An electron in a layer with a Coulomb-like wall potential and an electric field: Temple and Lehmann bounds

In effective atomic units, H = −½ d²/dz² − 1/z − 10z acts in the 1D continuum region 0 < z < 1, with ψ = 0 on both walls. The electric force is 10, towards the right wall. Enclose E, the lowest level.

Bounds, including intermediate ones, are rounded outwards (lower ones down, upper ones up). Gaps and percentages come from the printed numbers.

If E < ρ ≤ E₂, the second level, then (H − E)(H − ρ) ≥ 0. That gives Temple's E ≥ ⟨H⟩ − variance/(ρ − ⟨H⟩) whenever ⟨H⟩ < ρ. The term −10z is at least −10. Removing the wall at z = 1 lowers every level, to the Coulomb level n = 2, so E₂ ≥ −1²/(2·2²) − 10 ≥ −10.13. A share 0.16 of the kinetic energy holds −1/z above its level n = 1, −0.5/0.16. The other 0.84 sees the empty cavity, whose second level exceeds 19.73, so E₂ ≥ 0.84·19.73 − 0.5/0.16 − 10 ≥ 3.448. The tangent 1/z ≤ (3/32)/z² + 8/3 turns the empty cavity's Bessel order 1/2 into 1/4. That function's second positive zero exceeds 5.906, so E₂ ≥ 5.906²/2 − 8/3 − 10 ≥ 4.773. Rounding down, take ρ = 4.

Put z = x and write ψ = f(x). On 0 < x < 1,
  Hf = [−x f″ − (2 + 20x²)f]/(2x).
The measure is dx, and f needs f(0) = 0 and f(1) = 0. The first three basis functions are
  f₁ = x − x²,  Hf₁ = x − 10x² + 10x³
  f₂ = x² − x³,  Hf₂ = −1 + 2x + x² − 10x³ + 10x⁴
  f₃ = x³ − x⁴,  Hf₃ = −3x + 5x² + x³ − 10x⁴ + 10x⁵
i, j | ⟨fᵢ, fⱼ⟩ | ⟨fᵢ, Hfⱼ⟩ | ⟨Hfᵢ, Hfⱼ⟩
1, 1 | 1/30 | −1/12 | 2/7
1, 2 | 1/60 | −19/420 | 5/28
2, 2 | 1/105 | −1/105 | 143/315
1, 3 | 1/105 | −11/420 | 257/1260
2, 3 | 1/168 | 1/1260 | 307/630
3, 3 | 1/252 | 23/2520 | 521/770

Alone, f₁ has ⟨H⟩ = −5/2 ≈ −2.5000 and variance 2.321. Subtracting 2.321/6.5 ≈ 0.3571 gives E ≥ −2.858.
The 2×2 secular equation 7ε² − 70ε − 221 = 0 has roots −2.5213 and 12.522 (rounded up), so E ≤ −2.5213. Lehmann's vector, which maximizes the Temple bound, is near
  f = 5f₁ − f₂ = 5x − 6x² + x³,
  Hf = 1 + 3x − 51x² + 60x³ − 10x⁴,
with ⟨H⟩ = −689/284 ≈ −2.4261 and variance 2.708. Subtracting 2.708/6.426 ≈ 0.4214 gives E ≥ −2.848.
The 3×3 secular equation 6ε³ − 309ε² + 2296ε + 7918 = 0 has roots −2.5385, 12.522 and 41.518 (rounded up), so E ≤ −2.5385. Lehmann's vector is near
  f = 2f₁ + f₂ − f₃ = 2x − x² − 2x³ + x⁴,
  Hf = −1 + 7x − 24x² + 9x³ + 20x⁴ − 10x⁵,
with ⟨H⟩ = −1037/412 ≈ −2.517 and variance 0.9878. Subtracting 0.9878/6.517 ≈ 0.152 gives E ≥ −2.669.

More polynomials close the gap, which is given relative to Δ = E₂ − E ≈ 14.2:
functions | Ritz upper | Temple with Ritz's vector | Lehmann lower | gap/Δ | seconds
1 | −2.49 | −2.86 | −2.86 | 0.026 | 0.002
2 | −2.52 | −2.99 | −2.84 | 0.023 | 0.003
3 | −2.53 | −2.78 | −2.66 | 0.0092 | 0.004
4 | −2.54837 | −2.54913 | −2.54877 | 2.8e-5 | 0.005
6 | −2.548380 | −2.548488 | −2.548428 | 3.4e-6 | 0.01
8 | −2.548380894 | −2.548380995 | −2.548380931 | 2.6e-9 | 0.04

The lower bound that each floor gives, with three functions (the last is min Hψ/ψ for a polynomial with one node):
floor | ρ | Lehmann
free atom | −10.13 | no bound
shared kinetic energy | 3.448 | −2.673
inverse-square tangent | 4.773 | −2.640
local energy | 11.6 | −2.550
At ρ = 4, raising the lower bound from −2.66 to −2.548380931 closes 86% of the 3-function gap.

The lowest level of H + gz is concave in g, with slope ⟨z⟩. Local-energy bounds put it above −2.496785 at g = 0.1, above −2.600025 at g = −0.1 and below −2.548380 at g = 0. The two chords give 0.51595 ≤ ⟨z⟩ ≤ 0.51645.